Raising a lower bound with dressed operators: 6 electrons in 5 orbitals of cyclopropanone with its C2–C4 bond stretched to 2.10 Å

Cyclopropanone (C₃H₄O, SMILES O=C1CC1, with its heavy atoms numbered from the left), with its C2–C4 bond stretched from 1.46 to 2.10 Å. Its heavy atoms lie in the xy plane. Bond lengths in Å: O–C2 1.17. We keep 6 electrons in 5 atom-centred combinations of RHF/6-31G* orbitals, and freeze the other 24. They are 1 = p(C2), 2 = p(C4), 3 = pz(O), 4 = pz(C2), 5 = p(O).

Let a_p and b_p remove an up and a down electron from orbital p, and E_pq = a_p†a_q + b_p†b_q. Then H = Σ h_pq E_pq + ½ Σ (pq|rs) (E_pq E_rs − δ_qr E_ps) is defined by these rounded integrals, with h_pq = h_qp and (pq|rs) = (qp|rs) = (rs|pq). Any others are set to zero. That can drop small repulsion integrals, apart from their mean field, which we add to h. With that and the rounding, this H is only a model of the active space. Energies are in millihartree.
h11 = −2126, h22 = −1523, h33 = −2925, h44 = −2140, h55 = −2928, h12 = −83, h15 = −183, h25 = −3, h34 = −170
(11|11) = 617, (11|22) = 281, (11|33) = 365, (11|44) = 560, (11|55) = 373, (22|22) = 549, (22|33) = 184, (22|44) = 240, (22|55) = 187, (33|33) = 826, (33|44) = 388, (33|55) = 742, (44|44) = 639, (44|55) = 378, (55|55) = 825
(12|12) = 6, (14|14) = 33, (15|15) = 6, (34|34) = 7, (35|35) = 42
(11|12) = −20, (11|25) = 2, (11|34) = −4, (22|12) = −3, (22|15) = −4, (22|25) = 5, (22|34) = −2, (33|12) = −11, (33|15) = −4, (33|25) = 4, (33|34) = −11, (44|12) = −20, (44|34) = −3, (55|12) = −11, (55|15) = −4, (55|25) = 5, (55|34) = −10
(14|24) = −2, (14|35) = 5, (15|34) = 4

E₀ is the lowest energy of this finite-basis H for 6 electrons with total spin 0. ⟨H⟩ is linear in the moments γ_pq = ⟨E_pq⟩ and Γ(pq|rs) = ⟨E_pq E_rs⟩ − δ_qr γ_ps, the spin-free one- and two-electron reduced density matrices (RDMs). As H is real, we can take the state to be real, with γ_pq = γ_qp and Γ(pq|rs) = Γ(rs|pq) = Γ(qp|sr). Minimizing ⟨H⟩ over all values of the moments that meet a chosen set of necessary conditions is a semidefinite program, and gives a lower bound (the variational 2-RDM method, or bootstrap).

Our operators are the excitations E_pq, the triplet excitations M_pq = √6 b_p†a_q, the singlet pairs S_pq = b_q a_p + b_p a_q, the triplet pairs T_pq = √6 a_q a_p, the hole pairs S† and T†, and c_p = √2 a_p and c†. The square roots only clear fractions. Averaging a state over all directions of its spin leaves γ and Γ unchanged, so we always do so, for trial states too. Then γ and Γ determine the averages of our operators' products. Normal ordering gives
⟨E_pq†E_rs⟩ = δ_pr γ_qs + Γ(qp|rs)
⟨M_pq†M_rs⟩ = 3δ_pr γ_qs − Γ(qp|rs) − 2Γ(qs|rp)

The N-representability conditions that we impose are:
- Sum rules, two for the number of electrons and one for the total spin: Σ γ_pp = 6, Σ_r Γ(pq|rr) = 5γ_pq and Σ_r Γ(pr|rq) = −γ_pq.
- Box bounds: 0 ≤ γ_pp ≤ 2, 0 ≤ Γ(pp|qq) ≤ 4, and any other γ is within ±1 and Γ within ±2.
- ⟨A†A⟩ ≥ 0 for each single operator A above.
- The square O†O has ⟨O†O⟩ ≥ 0 for every real combination O of the operators in a chosen basis, so that their moment matrix ⟨A†B⟩ is positive semidefinite. It has a block for each type of operator, and the constant 1 counts as type E. Complete blocks give the P (S, T), Q (S†, T†) and G (E, M) conditions.

This H is small enough to diagonalize, so we do that first. To make a trial state, we take the main kets of the exact lowest state, and optimize and round their amplitudes. This trial state, which we don't normalize, gives an upper bound. In its kets, pq creates the singlet pair a_p†b_q† + a_q†b_p†, and pp creates a_p†b_p†.
ψ = 100|22 33 55⟩ + 99|22 34 55⟩ + 77|12 33 55⟩ + 72|15 22 33⟩ + 71|12 34 55⟩ − 52|11 25 33⟩ + 46|22 44 55⟩ + 44|15 22 34⟩ + 30|12 44 55⟩ − 28|11 25 34⟩ + 28|11 33 55⟩ + 27|11 22 33⟩ + 24|11 34 55⟩ + 13|15 22 44⟩ + 11|11 22 34⟩ + 10|11 44 55⟩ − 8|11 25 44⟩ + 3|14 22 35⟩ + 3|14 23 55⟩ + 2|11 22 44⟩
Its energy is U ≈ −9066.441, and its correlation energy, counted from the determinant of its most occupied natural orbitals, is 58. The orbitals hold 0.79, 1.52, 1.37, 0.63 and 1.70 electrons, each rounded separately. By the gap we mean U minus the lower bound, and by a gain or loss a rise or fall of the lower bound. We also solve with complete blocks beforehand, and use that bound and E₀ to judge our progress and decide when to stop.

We start with these operators in the basis:
Complete blocks: S, S†, T, T†
The bound is then −9159.2.

The solver's cost grows with the size of the moment matrix, so here we add dressed operators: fixed combinations of up to 7 terms, each of which takes only one row. To find candidates, we take the matrix that each block would have if it were complete, as 1 − θ times its value at the minimizer plus θ times its value in ψ. We search it for small submatrices with a negative eigenvalue, and round the lowest eigenvectors of the most promising. There are three ways to use each: imposing only its own square, adding it to the basis as one operator, so that it can mix with the others in its block, and adding each of its terms separately. Each way includes the one before. At each step we try each candidate as one operator, and keep the one that gains most. Afterwards we compare the three ways for the winner and a random sample of the others. Choices are made before rounding, and ties or very near ties are broken arbitrarily. Gains, losses and computed bounds follow from the rounded gaps, so a very small gain or loss shows as zero. Moments, matrix entries, weights and other diagnostics are each rounded from unrounded values, so they can disagree in the last digits, or show as zero when small. Numbers are computed in floating point unless they are called proved. Proved bounds are rounded outwards, and the windows between them come from the printed numbers, as do percentages. By the minimizer we mean the optimal moments, taken near their analytic centre if they aren't unique.

The dual solution is a certificate: it writes ⟨H⟩ as the bound plus nonnegative terms, such as weighted squares. A term's slack is its value in ψ, so the slacks add up to the gap and show where the bound, or ψ, falls short. In a tight certificate, an operator's square can therefore have a large weight only if the operator nearly annihilates ψ. A certificate's split into squares isn't unique, so squares that we quote in different places can come from different splits. If a square averages to −v at the minimizer, forcing it up to zero should raise the bound by about kv²/2, where k is its stiffness. A new operator often gains more than that, since it allows other squares too. One extra solve gives the stiffness of every square: 1/k = gᵀ(∇²Φ)⁻¹g, where g is the gradient of that average with respect to the independent moments, and Φ = −μ Σ log det is the interior-point solver's barrier, summed over the blocks and scalar inequalities, at the central path's point with μ = gap/200.

Step 1. The gap is 92.8. We try 11 candidates, and show 6.
Terms with most slack, taking at most one from each block: the square of T35† − 0.99 T14† + 0.93 T45† − 0.29 T13† + … with weight 49 has 37; the square of S12 − 0.96 S11 + 0.65 S15 − 0.52 S55 + … with weight 32 has 10; the square of S34† + 0.92 S44† + 0.36 S33† + 0.1 S11† + … with weight 59 has 8.
The off-diagonal moments that lower the minimizer's energy most, relative to ψ, are γ15 = 0.64 (0.58 in ψ; coefficient −366 in ⟨H⟩, counting every term with this moment).
The minimizer has Γ(44|55) = 1.38 (1.14 in ψ), Γ(55|55) = 0.95 (1.41 in ψ), γ55 = 1.47 (1.70 in ψ), γ44 = 0.71, Γ(34|43) = 0.66, Γ(34|44) = 0.19, Γ(34|55) = 1.45 and Γ(44|44) = 0.06. For O = E44 − 0.8 E55 + 0.6 E34,
⟨O†O⟩ = [γ44 + Γ(44|44)] + 0.64[γ55 + Γ(55|55)] + 0.36[γ44 + Γ(34|43)] − 1.6Γ(44|55) + 1.2Γ(34|44) − 0.96Γ(34|55) = 0.77 + 1.55 + 0.49 − 2.21 + 0.23 − 1.39 = −0.56, against 0.14 in ψ.
θ | O | ⟨O†O⟩ | in ψ | k | kv²/2 | gain from its square | as one operator | as separate terms
0 | E11 + E44 − 0.9 E33 − 0.9 E55 + 0.7 E34 + 0.7 E51 | −2.6 | 0.61 | 21 | 71 | 48.2 | 48.2 | 74.4
0.7 | E34 + E44 − 0.9 E55 + 0.8 E11 − 0.8 E33 + 0.8 E51 | −2.2 | 0.22 | 39 | 94 | 68.2 | 68.2 | 74.4
0 | E44 − 0.8 E55 + 0.6 E34 | −0.56 | 0.14 | 220 | 34 | 35.8 | 35.8 | 39.8
0 | E34 + E44 + 0.8 E11 − 0.8 E33 − 0.8 E55 | −1.9 | 0.57 | 28 | 51 | 37.6 | 37.6 | 61.3
0 | M54 + 0.8 M24 + 0.6 M14 + 0.5 M31 − 0.2 M32 | −0.069 | 0.16 | 36 | 0.1 | 0.1 | 0.1 | 0.1
0.7 | M21 − 0.6 M51 − 0.4 M25 + 0.4 M52 + 0.35 M11 − 0.2 M15 | −0.033 | 0.0039 | 200 | 0.1 | 0.4 | 0.4 | 1.2
We keep E34 + E44 − 0.9 E55 + 0.8 E11 − 0.8 E33 + 0.8 E51. The operator E33 − 1.5 E34 takes an electron from the antibonding combination of pz(O) and pz(C2), φ3 − 1.5φ4 (where φ_p is orbital p), which holds only 0.05 electrons. So its square averages to only 0.27 in ψ, against 2.2 for E33 alone.

Step 2. The gap is 24.61. We try 12 candidates, and show 4.
Slack in each block or other part of the certificate, leaving out any that rounds to zero: E 11.9, S 2.2, S† 6.6, T† 3.9.
Terms with most slack: the square of E34 + E44 − 0.9 E55 + 0.8 E11 + … with weight 53 has 12; the square of T35† − 0.5 T23† − 0.47 T13† − 0.37 T24† + … with weight 56 has 3.4.
Off the diagonal, the energy is lowered most by γ34 = 0.905 (0.872 in ψ; coefficient −340 in ⟨H⟩), γ15 = 0.597 (0.578 in ψ; coefficient −366 in ⟨H⟩), Γ(14|41) = −0.34 (−0.24 in ψ; coefficient 33 in ⟨H⟩) and Γ(12|44) = 0.57 (0.49 in ψ; coefficient −40 in ⟨H⟩).
θ | O | ⟨O†O⟩ | in ψ | k | kv²/2 | gain from its square | as one operator | as separate terms
0 | E33 − E34 + 0.9 E21 − 0.9 E51 − 0.8 E44 − 0.7 E22 + 0.6 E55 | −0.63 | 0.21 | 8.6 | 1.7 | 1.18 | 1.93 | 6.97
0.7 | E34 − 0.9 E33 + 0.9 E44 − 0.6 E21 + 0.6 E22 − 0.4 E43 − 0.2 E55 | −0.31 | 0.018 | 44 | 2.1 | 1.42 | 3.64 | 15.49
0.7 | E21 + 0.8 E33 − 0.7 E22 − 0.6 E51 − 0.5 E34 | −0.22 | 0.039 | 65 | 1.6 | 1.06 | 1.46 | 6.44
0.7 | M21 + M34 − 0.7 M33 − 0.5 M25 + 0.3 M11 − 0.3 M43 − 0.2 M15 | −0.28 | 0.014 | 44 | 1.7 | 1.80 | 1.80 | 3.29
We keep E34 − 0.9 E33 + 0.9 E44 − 0.6 E21 + 0.6 E22 − 0.4 E43 − 0.2 E55. The operator E43 − 1.5 E44 takes an electron from the antibonding combination of pz(O) and pz(C2), φ3 − 1.5φ4, which holds only 0.05 electrons. So its square averages to only 0.26 in ψ, against 1.9 for E43 alone.

Step 3. The gap is 20.97. We try 11 candidates, and show 4.
The minimizer has Γ(11|33) = 1.19 (1.14 in ψ) and Γ(33|33) = 0.74 (0.83 in ψ). For A = E11, B = E21, C = E33 and D = E43,
⟨A†A⟩ = γ11 + Γ(11|11) = 1.081
⟨A†B⟩ = Γ(11|12) = 0.260, ⟨B†B⟩ = γ11 + Γ(12|21) = 0.860
⟨A†C⟩ = Γ(11|33) = 1.188, ⟨B†C⟩ = Γ(12|33) = 0.997, ⟨C†C⟩ = γ33 + Γ(33|33) = 2.05
⟨A†D⟩ = Γ(11|34) = 0.72, ⟨B†D⟩ = Γ(12|43) = 0.63, ⟨C†D⟩ = Γ(33|34) = 0.65, ⟨D†D⟩ = γ33 + Γ(34|43) = 1.90
So O = A + B − 0.9C − 0.4D has ⟨O†O⟩ = −0.12, against 0.060 in ψ.
θ | O | ⟨O†O⟩ | in ψ | k | kv²/2 | gain from its square | as one operator | as separate terms
0.7 | E33 − 0.8 E34 − 0.7 E11 − 0.6 E21 − 0.6 E44 + 0.4 E43 + 0.2 E55 | −0.20 | 0.013 | 300 | 6.0 | 4.00 | 5.03 | 12.73
0.7 | E33 − 0.8 E11 − 0.7 E21 − 0.5 E34 + 0.2 E43 | −0.11 | 0.015 | 440 | 2.7 | 2.90 | 3.85 | 8.83
0 | E11 + E21 − 0.9 E33 − 0.4 E43 | −0.12 | 0.060 | 290 | 2.1 | 2.42 | 5.55 | 8.82
0 | M22 + 0.8 M12 | −0.046 | 0.024 | 490 | 0.52 | 0.61 | 0.61 | 1.19
We keep E11 + E21 − 0.9 E33 − 0.4 E43. To see why E11 and E33 go together, note that E11|12 33 55⟩ = 0.5 E33|12 33 55⟩. So this ket of ψ is annihilated by E11 − 0.5 E33. Its square averages to 0.44 in ψ, against 1.0 for E11 alone.

Step 4. The gap is 15.42. We try 9 candidates, and show 5.
Slack by part: E 4.8, S 2.0, S† 7.1, T† 1.5.
Terms with most slack: the square of E33 − 0.85 E34 − 0.81 E44 − 0.63 E11 + … with weight 98 has 4.7; the square of S55† + 0.98 S25† − 0.73 S15† − 0.72 S11† + … with weight 26 has 3.1.
The minimizer has Γ(11|22) = 1.005 (0.96 in ψ), γ22 = 1.507 (1.515 in ψ), Γ(12|22) = 0.623 (0.616 in ψ; coefficient −6 in ⟨H⟩), Γ(12|21) = 0.056 and Γ(22|22) = 1.049. For O = M22 + 0.8 M12,
⟨O†O⟩ = [3γ22 − 3Γ(22|22)] + 0.64[3γ22 − 2Γ(11|22) − Γ(12|21)] − 4.8Γ(12|22) = 1.374 + 1.571 − 2.990 = −0.045, against 0.024 in ψ.
θ | O | ⟨O†O⟩ | in ψ | k | kv²/2 | gain from its square | as one operator | as separate terms
0 | E51 + 0.6 E11 − 0.6 E52 − 0.4 E33 − 0.3 E12 − 0.3 E55 | −0.076 | 0.017 | 1600 | 4.6 | 3.48 | 4.44 | 7.17
0.7 | E51 − 0.7 E55 + 0.6 E11 − 0.6 E52 + 0.5 E44 − 0.3 E12 − 0.24 E15 | −0.093 | 0.0072 | 990 | 4.3 | 3.79 | 6.95 | 9.30
0 | E51 + 0.5 E11 − 0.34 E55 − 0.3 E33 − 0.18 E52 | −0.032 | 0.024 | 3500 | 1.8 | 1.65 | 4.25 | 5.95
0 | M22 + 0.8 M12 | −0.045 | 0.024 | 540 | 0.55 | 0.59 | 0.59 | 1.14
0.7 | M33 + M44 − 0.7 M11 − 0.7 M22 − 0.7 M55 | −0.22 | 0.013 | 40 | 1.0 | 1.12 | 1.12 | 1.12
We keep E51 − 0.7 E55 + 0.6 E11 − 0.6 E52 + 0.5 E44 − 0.3 E12 − 0.24 E15. The operator E12 + 2.1 E52 puts an electron into the bonding combination of p(C2) and p(O), φ1 + 2.1φ5, which already holds 1.98 electrons. So its square averages to only 0.15 in ψ, against 1.6 for E12 alone.

Step 5. The gap is 8.47. We try 11 candidates, and show 6.
The minimizer has Γ(33|44) = 0.569 (0.538 in ψ) and γ34 = 0.884 (0.872 in ψ; coefficient −340 in ⟨H⟩). For A = M34, B = M33 and C = M21,
⟨A†A⟩ = 3γ44 − 2Γ(33|44) − Γ(34|43) = 0.190
⟨A†B⟩ = 3γ34 − 3Γ(33|34) = 0.617, ⟨B†B⟩ = 3γ33 − 3Γ(33|33) = 1.66
⟨A†C⟩ = −Γ(12|34) − 2Γ(14|32) = −0.06, ⟨B†C⟩ = −Γ(12|33) − 2Γ(13|32) = 0.00, ⟨C†C⟩ = 3γ11 − 2Γ(11|22) − Γ(12|21) = 0.35
So O = A − 0.4B + 0.1C has ⟨O†O⟩ = −0.047, against 0.0083 in ψ.
θ | O | ⟨O†O⟩ | in ψ | k | kv²/2 | gain from its square | as one operator | as separate terms
0 | E33 − 0.9 E34 − 0.7 E44 − 0.5 E11 − 0.5 E21 + 0.3 E22 + 0.3 E43 | −0.083 | 0.089 | 310 | 1.1 | 0.89 | 2.13 | 2.76
0 | E33 − E34 − 0.8 E44 − 0.3 E11 + 0.3 E43 | −0.070 | 0.061 | 540 | 1.3 | 0.94 | 1.74 | 2.39
0.7 | M33 + M44 | −0.069 | 0.0046 | 260 | 0.62 | 0.55 | 0.55 | 0.55
0 | M34 − 0.4 M33 + 0.1 M21 | −0.047 | 0.0083 | 1400 | 1.5 | 1.28 | 1.28 | 1.29
0.7 | M22 − M33 − M44 + 0.5 M11 + 0.5 M55 + 0.3 M12 | −0.20 | 0.022 | 37 | 0.74 | 0.63 | 0.63 | 1.38
0 | M33 + 0.9 M43 − 0.8 M11 + 0.6 M12 + 0.4 M15 | −0.21 | 0.15 | 87 | 1.9 | 1.23 | 1.23 | 1.56
We keep E33 − 0.9 E34 − 0.7 E44 − 0.5 E11 − 0.5 E21 + 0.3 E22 + 0.3 E43. The operator E44 − 0.7 E43 takes an electron from the antibonding combination of pz(C2) and pz(O), φ4 − 0.7φ3, which holds only 0.05 electrons. So its square averages to only 0.13 in ψ, against 0.73 for E44 alone.

Step 6. The gap is 6.34. We try 11 candidates, and show 5.
Slack by part: E 1.2, S 1.0, S† 3.2, T† 0.9.
The minimizer has Γ(13|41) = −0.371 (−0.342 in ψ; coefficient 0 in ⟨H⟩) and Γ(14|41) = −0.29 (−0.24 in ψ; coefficient 33 in ⟨H⟩). For A = E31, B = E32, C = E41 and D = E42,
⟨A†A⟩ = γ11 + Γ(13|31) = 0.274
⟨A†B⟩ = γ12 + Γ(13|32) = 0.256, ⟨B†B⟩ = γ22 + Γ(23|32) = 0.470
⟨A†C⟩ = Γ(13|41) = −0.371, ⟨B†C⟩ = Γ(14|32) = −0.306, ⟨C†C⟩ = γ11 + Γ(14|41) = 0.523
⟨A†D⟩ = Γ(13|42) = −0.332, ⟨B†D⟩ = Γ(23|42) = −0.658, ⟨C†D⟩ = γ12 + Γ(14|42) = 0.485, ⟨D†D⟩ = γ22 + Γ(24|42) = 1.03
So O = A − 0.7B + 0.7C − 0.4D has ⟨O†O⟩ = −0.027, against 0.019 in ψ.
θ | O | ⟨O†O⟩ | in ψ | k | kv²/2 | gain from its square | as one operator | as separate terms
0 | E31 − 0.7 E32 + 0.7 E41 − 0.4 E42 | −0.027 | 0.019 | 1100 | 0.40 | 0.38 | 0.38 | 0.58
0.7 | E21 − 0.73 E22 + 0.7 E11 − 0.5 E25 − 0.34 E15 − 0.21 E12 | −0.041 | 0.0056 | 770 | 0.65 | 0.87 | 1.04 | 1.61
0 | M22 + 0.6 M12 − 0.3 M52 | −0.056 | 0.0034 | 1400 | 2.2 | 1.35 | 1.35 | 1.41
0 | M34 − 0.4 M33 + 0.2 M21 | −0.044 | 0.016 | 560 | 0.54 | 0.55 | 0.55 | 0.61
0 | M34 + 0.6 M21 − 0.4 M33 + 0.2 M11 | −0.072 | 0.026 | 260 | 0.67 | 0.65 | 0.65 | 0.75
We keep M22 + 0.6 M12 − 0.3 M52. The operator M52 − 0.8 M22 puts an electron into the combination of orbitals φ5 − 0.8φ2, which already holds 1.97 electrons. So its square averages to only 0.068 in ψ, against 0.63 for M52 alone.

Step 7. The gap is 4.99. We try 11 candidates, and show 6.
The minimizer has Γ(33|33) = 0.863 (0.830 in ψ) and Γ(33|44) = 0.557 (0.538 in ψ). For A = M34, B = M33, C = M43 and D = M21,
⟨A†A⟩ = 3γ44 − 2Γ(33|44) − Γ(34|43) = 0.246
⟨A†B⟩ = 3γ34 − 3Γ(33|34) = 0.621, ⟨B†B⟩ = 3γ33 − 3Γ(33|33) = 1.580
⟨A†C⟩ = −3Γ(34|34) = −0.752, ⟨B†C⟩ = −3Γ(33|34) = −1.980, ⟨C†C⟩ = 3γ33 − 2Γ(33|44) − Γ(34|43) = 2.54
⟨A†D⟩ = −Γ(12|34) − 2Γ(14|32) = −0.096, ⟨B†D⟩ = −Γ(12|33) − 2Γ(13|32) = −0.045, ⟨C†D⟩ = −Γ(12|43) − 2Γ(13|42) = 0.09, ⟨D†D⟩ = 3γ11 − 2Γ(11|22) − Γ(12|21) = 0.38
So O = A − 0.7B − 0.25C + 0.2D has ⟨O†O⟩ = −0.027, against 0.010 in ψ.
θ | O | ⟨O†O⟩ | in ψ | k | kv²/2 | gain from its square | as one operator | as separate terms
0.7 | E21 − 0.76 E22 + 0.7 E11 − 0.6 E25 − 0.4 E15 − 0.25 E12 + 0.1 E44 | −0.046 | 0.0012 | 320 | 0.34 | 0.23 | 0.35 | 1.08
0 | M21 + M34 − 0.5 M25 − 0.4 M22 + 0.3 M44 + 0.3 M51 | −0.12 | 0.058 | 37 | 0.27 | 0.26 | 0.30 | 0.53
0 | M21 + 0.9 M34 − 0.5 M25 − 0.3 M22 + 0.3 M44 | −0.090 | 0.031 | 44 | 0.18 | 0.21 | 0.22 | 0.32
0.7 | M21 + M34 − 0.6 M33 − 0.5 M25 + 0.3 M11 − 0.2 M15 − 0.2 M43 | −0.10 | 0.010 | 27 | 0.14 | 0.17 | 0.23 | 0.48
0.7 | M34 − 0.4 M33 + 0.3 M44 − 0.23 M43 + 0.1 M21 | −0.021 | 0.0011 | 400 | 0.09 | 0.15 | 0.16 | 0.36
0 | M34 − 0.7 M33 − 0.25 M43 + 0.2 M21 | −0.027 | 0.010 | 190 | 0.07 | 0.10 | 0.17 | 0.22
We keep E21 − 0.76 E22 + 0.7 E11 − 0.6 E25 − 0.4 E15 − 0.25 E12 + 0.1 E44. Note that E21|12 34 55⟩ = E22|22 34 55⟩ and E21|14 23 55⟩ = −0.5 E22|22 34 55⟩. In ψ, |12 34 55⟩, |14 23 55⟩ and |22 34 55⟩ have amplitudes 71, 3 and 99, so they cancel in E21 − 0.7 E22. Its square averages to 0.21 in ψ, against 0.83 for E21 alone.

Step 8. The gap is 4.64. We try 9 candidates, and show 6.
Terms with most slack: the square of E44 − 0.98 E33 + 0.8 E34 + 0.72 E11 + … with weight 88 has 1.1; the square of S14 − 0.63 S45 − 0.36 S24 + 0.28 S35 + … with weight 26 has 0.6; the square of S55† − 0.44 S11† − 0.29 S44† − 0.29 S34† + … with weight 17 has 0.5.
The minimizer has Γ(14|32) = −0.27 (−0.33 in ψ; coefficient 0 in ⟨H⟩). For A = M34, B = M44 and C = M21,
⟨A†A⟩ = 3γ44 − 2Γ(33|44) − Γ(34|43) = 0.288
⟨A†B⟩ = −3Γ(34|44) = −0.676, ⟨B†B⟩ = 3γ44 − 3Γ(44|44) = 1.63
⟨A†C⟩ = −Γ(12|34) − 2Γ(14|32) = −0.141, ⟨B†C⟩ = −Γ(12|44) − 2Γ(14|42) = 0.06, ⟨C†C⟩ = 3γ11 − 2Γ(11|22) − Γ(12|21) = 0.41
So O = A + 0.4B + 0.3C has ⟨O†O⟩ = −0.025, against 0.033 in ψ.
θ | O | ⟨O†O⟩ | in ψ | k | kv²/2 | gain from its square | as one operator | as separate terms
0 | E31 − 0.8 E32 + 0.7 E41 + 0.7 E54 − 0.5 E53 − 0.4 E42 | −0.062 | 0.038 | 210 | 0.40 | 0.40 | 0.40 | 0.49
0.7 | E31 − 0.7 E32 + 0.6 E41 − 0.4 E42 − 0.3 E35 − 0.2 E45 | −0.032 | 0.0048 | 1100 | 0.56 | 0.51 | 0.51 | 0.61
0.7 | E31 + 0.8 E41 − 0.63 E32 − 0.47 E42 − 0.14 E45 | −0.027 | 0.0044 | 800 | 0.29 | 0.26 | 0.26 | 0.34
0 | M34 + 0.9 M21 − 0.4 M25 − 0.3 M33 − 0.2 M22 | −0.10 | 0.048 | 31 | 0.16 | 0.15 | 0.15 | 0.26
0.7 | M34 + 0.8 M21 − 0.4 M33 + 0.27 M11 − 0.2 M25 | −0.078 | 0.015 | 49 | 0.15 | 0.15 | 0.15 | 0.27
0 | M34 + 0.4 M44 + 0.3 M21 | −0.025 | 0.033 | 210 | 0.07 | 0.06 | 0.07 | 0.15
We keep E31 − 0.7 E32 + 0.6 E41 − 0.4 E42 − 0.3 E35 − 0.2 E45.

Step 9. The gap is 4.13. We try 10 candidates, and show 5.
Slack by part: single operators 0.08, E 1.42, M 0.07, S 0.71, S† 1.27, T† 0.58.
θ | O | ⟨O†O⟩ | in ψ | k | kv²/2 | gain from its square | as one operator | as separate terms
0 | E14 − E23 + 0.9 E24 − 0.6 E13 + 0.5 E54 + 0.1 E41 | −0.033 | 0.036 | 140 | 0.08 | 0.06 | 0.28 | 0.42
0.7 | E23 − E24 + 0.9 E53 − 0.9 E54 + 0.7 E13 − 0.5 E14 | −0.032 | 0.0052 | 240 | 0.12 | 0.15 | 0.30 | 0.40
0.7 | E24 − 0.9 E23 − 0.5 E13 − 0.4 E53 + 0.3 E14 | −0.013 | 0.0030 | 600 | 0.05 | 0.05 | 0.08 | 0.19
0.7 | M34 + 0.9 M51 + 0.6 M44 − 0.6 M52 − 0.3 M55 − 0.18 M43 + 0.1 M21 | −0.043 | 0.0050 | 240 | 0.22 | 0.20 | 0.25 | 0.33
0.7 | M34 + M51 + 0.6 M44 − 0.6 M52 − 0.3 M55 − 0.18 M43 | −0.041 | 0.0064 | 230 | 0.19 | 0.18 | 0.22 | 0.31
We keep E23 − E24 + 0.9 E53 − 0.9 E54 + 0.7 E13 − 0.5 E14. Note that E23|12 33 55⟩ = −E13|22 33 55⟩. These kets have amplitudes 77 and 100 in ψ, so they cancel in E23 + 0.77 E13. Its square averages to 0.048 in ψ, against 0.32 for E23 alone.

Step 10. The gap is 3.83. We try 9 candidates, and show 5.
The minimizer has γ44 = 0.622 (0.633 in ψ) and Γ(14|35) = −0.272 (−0.302 in ψ; coefficient 10 in ⟨H⟩). For A = M14, B = M54 and C = M53,
⟨A†A⟩ = 3γ44 − 2Γ(11|44) − Γ(14|41) = 1.247
⟨A†B⟩ = −Γ(14|45) − 2Γ(15|44) = −0.4815, ⟨B†B⟩ = 3γ44 − 2Γ(44|55) − Γ(45|54) = 0.189
⟨A†C⟩ = −Γ(14|35) − 2Γ(15|34) = −0.964, ⟨B†C⟩ = 3γ34 − 2Γ(34|55) − Γ(35|54) = 0.358, ⟨C†C⟩ = 3γ33 − 2Γ(33|55) − Γ(35|53) = 0.752
So O = A + B + 0.8C has ⟨O†O⟩ = −0.015, against 0.0090 in ψ.
θ | O | ⟨O†O⟩ | in ψ | k | kv²/2 | gain from its square | as one operator | as separate terms
0.7 | E33 − 0.82 E11 − 0.8 E51 + 0.74 E44 − 0.7 E22 + 0.3 E21 + 0.2 E15 | −0.019 | 0.0049 | 530 | 0.10 | 0.10 | 0.28 | 1.04
0.7 | M21 + M34 − 0.6 M33 − 0.5 M25 + 0.3 M11 − 0.2 M15 − 0.2 M43 | −0.091 | 0.010 | 19 | 0.08 | 0.06 | 0.11 | 0.13
0 | M34 + 0.8 M21 + 0.5 M11 + 0.5 M51 + 0.3 M44 − 0.1 M25 | −0.071 | 0.030 | 52 | 0.13 | 0.09 | 0.13 | 0.20
0 | M34 + 0.6 M21 + 0.6 M51 + 0.5 M11 + 0.3 M44 | −0.057 | 0.031 | 86 | 0.14 | 0.09 | 0.14 | 0.19
0 | M14 + M54 + 0.8 M53 | −0.015 | 0.0090 | 270 | 0.03 | 0.03 | 0.03 | 0.03
We keep E33 − 0.82 E11 − 0.8 E51 + 0.74 E44 − 0.7 E22 + 0.3 E21 + 0.2 E15. The sum E33 + E44 counts the electrons in pz(O) and pz(C2) together, and that number fluctuates much less than its parts: its variance is 0 in ψ, against 0.33 for E44 alone.

Step 11. The gap is 3.55. We try 8 candidates, and show 5.
The minimizer has Γ(23|32) = −1.11 (−1.05 in ψ; coefficient 0 in ⟨H⟩) and Γ(14|32) = −0.28 (−0.33 in ψ; coefficient 0 in ⟨H⟩). For A = E23, B = E13, C = E14 and D = E24,
⟨A†A⟩ = γ33 + Γ(23|32) = 0.280
⟨A†B⟩ = Γ(13|32) = −0.497, ⟨B†B⟩ = γ33 + Γ(13|31) = 0.885
⟨A†C⟩ = Γ(14|32) = −0.280, ⟨B†C⟩ = γ34 + Γ(13|41) = 0.516, ⟨C†C⟩ = γ44 + Γ(14|41) = 0.323
⟨A†D⟩ = γ34 + Γ(23|42) = 0.224, ⟨B†D⟩ = Γ(13|42) = −0.372, ⟨C†D⟩ = Γ(14|42) = −0.243, ⟨D†D⟩ = γ44 + Γ(24|42) = 0.208
So O = A + 0.7B − 0.6C − 0.6D has ⟨O†O⟩ = −0.020, against 0.017 in ψ.
θ | O | ⟨O†O⟩ | in ψ | k | kv²/2 | gain from its square | as one operator | as separate terms
0 | E23 + 0.7 E13 − 0.6 E14 − 0.6 E24 | −0.020 | 0.017 | 290 | 0.06 | 0.05 | 0.09 | 0.24
0 | E41 + 0.8 E31 − 0.7 E32 − 0.7 E42 − 0.26 E45 | −0.019 | 0.019 | 260 | 0.05 | 0.04 | 0.11 | 0.24
0 | M21 + M34 + 0.3 M11 − 0.3 M33 − 0.2 M25 | −0.10 | 0.038 | 32 | 0.16 | 0.15 | 0.15 | 0.23
0 | M34 + 0.7 M21 − 0.4 M33 + 0.3 M11 | −0.048 | 0.026 | 92 | 0.11 | 0.10 | 0.10 | 0.18
0.7 | M21 + M34 − 0.6 M33 − 0.4 M25 + 0.3 M11 − 0.2 M43 − 0.16 M15 | −0.13 | 0.015 | 25 | 0.21 | 0.20 | 0.20 | 0.29
We keep M21 + M34 − 0.6 M33 − 0.4 M25 + 0.3 M11 − 0.2 M43 − 0.16 M15. Note that M34|22 44 55⟩ = M33|22 34 55⟩. These kets have amplitudes 46 and 99 in ψ, so they cancel in M34 − 0.46 M33. Its square averages to 0.011 in ψ, against 0.29 for M34 alone.

Step 12. The gap is 3.35. We try 8 candidates, and show 5.
Terms with most slack: the square of E33 − 0.85 E44 − 0.78 E34 − 0.71 E11 + … with weight 102 has 1.0; the square of S55† + 0.46 S15† + 0.36 S33† + 0.27 S12† + … with weight 72 has 0.34; the square of T35† − 0.64 T13† + 0.26 T23† − 0.18 T45† + … with weight 77 has 0.32.
Off the diagonal, the energy is lowered most by γ15 = 0.587 (0.578 in ψ; coefficient −366 in ⟨H⟩), γ34 = 0.877 (0.872 in ψ; coefficient −340 in ⟨H⟩), Γ(14|41) = −0.29 (−0.24 in ψ; coefficient 33 in ⟨H⟩) and Γ(14|14) = −0.017 (0.000 in ψ; coefficient 33 in ⟨H⟩).
The minimizer has Γ(14|41) = −0.29 (−0.24 in ψ; coefficient 33 in ⟨H⟩). For A = E14, B = E54, C = E24 and D = E13,
⟨A†A⟩ = γ44 + Γ(14|41) = 0.3481
⟨A†B⟩ = Γ(14|45) = −0.1729, ⟨B†B⟩ = γ44 + Γ(45|54) = 0.093
⟨A†C⟩ = Γ(14|42) = −0.2543, ⟨B†C⟩ = Γ(24|45) = 0.1265, ⟨C†C⟩ = γ44 + Γ(24|42) = 0.197
⟨A†D⟩ = γ34 + Γ(13|41) = 0.5189, ⟨B†D⟩ = Γ(13|45) = −0.233, ⟨C†D⟩ = Γ(13|42) = −0.349, ⟨D†D⟩ = γ33 + Γ(13|31) = 0.847
So O = A + 0.5B + 0.4C − 0.3D has ⟨O†O⟩ = −0.0043, against 0.013 in ψ.
θ | O | ⟨O†O⟩ | in ψ | k | kv²/2 | gain from its square | as one operator | as separate terms
0 | E14 + 0.5 E24 + 0.5 E54 − 0.4 E13 − 0.2 E23 + 0.05 E41 | −0.0070 | 0.010 | 1800 | 0.04 | 0.05 | 0.14 | 0.21
0 | E14 + 0.5 E54 + 0.4 E24 − 0.3 E13 | −0.0043 | 0.013 | 2000 | 0.02 | 0.02 | 0.10 | 0.14
0 | M34 + 0.8 M51 + 0.5 M11 + 0.5 M21 − 0.4 M33 | −0.036 | 0.025 | 270 | 0.17 | 0.11 | 0.18 | 0.22
0.7 | M34 + 0.7 M51 − 0.6 M33 − 0.4 M52 − 0.2 M55 − 0.17 M43 | −0.028 | 0.0030 | 870 | 0.34 | 0.27 | 0.29 | 0.39
0 | M34 + 0.6 M51 − 0.4 M33 + 0.2 M11 | −0.014 | 0.018 | 700 | 0.07 | 0.06 | 0.15 | 0.18
We keep M34 + 0.7 M51 − 0.6 M33 − 0.4 M52 − 0.2 M55 − 0.17 M43. Note that M51|11 25 33⟩ = −M52|15 22 33⟩. These kets have amplitudes −52 and 72 in ψ, so they cancel in M51 − 0.72 M52. Its square averages to 0.10 in ψ, against 0.34 for M51 alone.

Step 13. The gap is 3.06. We try 10 candidates, and show 6.
θ | O | ⟨O†O⟩ | in ψ | k | kv²/2 | gain from its square | as one operator | as separate terms
0 | E34 − 0.8 E51 + 0.7 E44 − 0.55 E33 − 0.26 E43 + 0.23 E21 + 0.16 E52 | −0.011 | 0.0060 | 1300 | 0.08 | 0.06 | 0.18 | 0.69
0.7 | E54 − 0.34 E53 + 0.33 E14 − 0.17 E13 − 0.12 E24 + 0.02 E23 | −0.0024 | 0.00008 | 4000 | 0.01 | 0.01 | 0.03 | 0.10
0 | E53 + 0.8 E14 | −0.0014 | 0.0017 | 3600 | <0.01 | 0.00 | 0.01 | 0.04
0 | M33 + M44 | −0.0048 | 0.0046 | 340 | <0.01 | 0.00 | 0.01 | 0.01
0 | M24 − 0.8 M23 − 0.7 M53 + 0.6 M31 − 0.5 M13 − 0.3 M32 − 0.2 M35 | −0.023 | 0.028 | 210 | 0.06 | 0.06 | 0.06 | 0.10
0.7 | M33 − 0.98 M34 − 0.65 M51 + 0.42 M52 + 0.383 M44 + 0.184 M43 + 0.17 M55 | −0.0065 | 0.0026 | 1000 | 0.02 | 0.02 | 0.04 | 0.14
We keep E34 − 0.8 E51 + 0.7 E44 − 0.55 E33 − 0.26 E43 + 0.23 E21 + 0.16 E52.

With 13 dressed operators, the bound is −9069.319 and the gap is 2.878. We stop here to keep the program small. The operators' squares alone would leave a gap of 16.85, and their separate terms (37 operators) would leave 1.721.
For comparison, a greedy search with up to 13 plain operators picks these, with the gap after each: E34, E44 and E55 → 53.0; E52 → 37.6; E11, E33 and E51 → 17.32; E43 → 9.96; E12 → 7.46; E15, E21, E22 and E25 → 4.34.

Completing every block, which gives all of P, Q and G, would leave a gap of 1.665. Adding the T1 and T2 conditions as well, ⟨O†O + OO†⟩ ≥ 0 for every cubic O, would leave 0.278.

The sum-of-squares certificate for the conditions that we chose, rounded to rational numbers and verified in exact arithmetic, proves E₀ ≥ −9069.319. These are some of its main squares:
weight | operator | slack
161 | S22† + 0.25 S12† − 0.09 S25† + 0.03 S15† + … | 0.01
96 | T35† − 0.48 T13† + 0.18 T23† − 0.15 T14† + … | 0.19
58 | T45† + 0.62 T13† − 0.26 T24† − 0.19 T14† + … | 0.19
25 | S33† + 0.84 S34† + 0.35 S44† + 0.07 S11† + … | 0.13
19 | S12 − 0.72 S11 − 0.52 S22 + 0.44 S15 + … | 0.17
17 | S12† + 0.73 S11† + 0.68 S25† + 0.45 S15† + … | 0.09

With the trial state, we have proved −9069.319 ≤ E₀ ≤ −9066.441, a window of 2.878, or 5.0% of ψ's correlation energy. Our earlier diagonalization gave E₀ ≈ −9066.686, so the lower bound is off by 2.633 and the upper by 0.245.